Width of the first band of the optical lattice 4 cos 2x

An atom on the infinite line has H = −d²/dx² + V with V = 4 cos 2x, of period π, in recoil units. Bound the width of band 1, counting the lowest as 1.

Bounds are rounded outwards (lower ones down, upper ones up). Percentages, and bounds on the width for this V, come from the printed numbers.

V is even, so by Floquet theory gap n lies between the levels aₙ and bₙ that grow out of cos nx and sin nx. Band 1 runs from a₀ to min(a₁, b₁), and bounding all three as below shows that these are a₀ and b₁. Adding the amplitudes gives V ≥ v = −4.

a₀ is the lowest level among 1, cos 2x, cos 4x, …, where
V × 1 = 4 cos 2x
V cos 2x = 2 + 2 cos 4x
V cos 4x = 2 cos 2x + 2 cos 6x
Twice the mean of f(H − E)g, for f and g up to cos 4x, is the matrix

  [−2E, 4, 0]
  [4, 4 − E, 2]
  [0, 2, 16 − E]

At E = −1.5136 its pivots in Gaussian elimination (exact in sign) are 3.03, 0.228 and −0.0158. As one is negative, min–max gives a₀ < −1.5136. On the omitted waves H − E ≥ q² + v − E, where q ≥ 6 is the wave number. So the Schur complement is at least the matrix minus Σ uuᵀ/(q² + v − E), with u each wave's column of couplings. For the lower bound take E = −1.514:

omitted | u | denominator
cos 6x | (0, 0, 2) | 36 − 4 + 1.514 = 33.514

The entries that change are
(3, 3): 17.514 − 4/33.514 ≈ 17.394647

The pivots become 3.03, 0.230 and 0.00214. As none is negative, a₀ ≥ −1.514.

b₁ is the lowest level among sin x, sin 3x, sin 5x, …, where
V sin x = −2 sin x + 2 sin 3x
V sin 3x = 2 sin x + 2 sin 5x
V sin 5x = 2 sin 3x + 2 sin 7x
Up to sin 5x the matrix is

  [−1 − E, 2, 0]
  [2, 9 − E, 2]
  [0, 2, 25 − E]

At E = −1.3906 its pivots are 0.391, 0.150 and −0.286. As one is negative, b₁ < −1.3906. For the lower bound take E = −1.3907:

omitted | u | denominator
sin 7x | (0, 0, 2) | 49 − 4 + 1.3907 = 46.3907

The entries that change are
(3, 3): 26.3907 − 4/46.3907 ≈ 26.30448

The pivots become 0.391, 0.153 and 0.103. As none is negative, b₁ ≥ −1.3907.

So 0.1229 ≤ b₁ − a₀ ≤ 0.1234. With other numbers of waves in each sector:

waves | a₀ | b₁ | uncertainty/width | time
1 | [−2.9, 0.1] | [−1.61, −0.99] | 2936% | 2 ms
2 | [−1.529, −1.464] | [−1.3917, −1.3851] | 58% | 2 ms
3 | [−1.51400, −1.51364] | [−1.390678, −1.390659] | 0.31% | 2 ms
4 | [−1.51395692, −1.51395637] | [−1.39067651, −1.39067648] | 0.00047% | 2 ms

The width therefore lies in [0.12327986, 0.12328044], about 12% of the free value 1 − 0.

A band's Wannier function is centred on x = 0 if its two edges have the same parity, and on π/2 otherwise (Kohn, Zak). Certified with up to 24 waves, and rounded outwards:

band | bottom | top | centre
1 | a₀ ≥ −1.52 | b₁ ≤ −1.39 | π/2
2 | a₁ ≥ 2.37 | b₂ ≤ 3.68 | π/2
3 | a₂ ≥ 5.17 | b₃ ≤ 9.15 | π/2

Changing one amplitude:

amplitude of cos 2x | width of band 1
1 | [0.592, 0.593]
2 | [0.344, 0.345]
4 | [0.123, 0.124]
8 | [0.0213, 0.0214]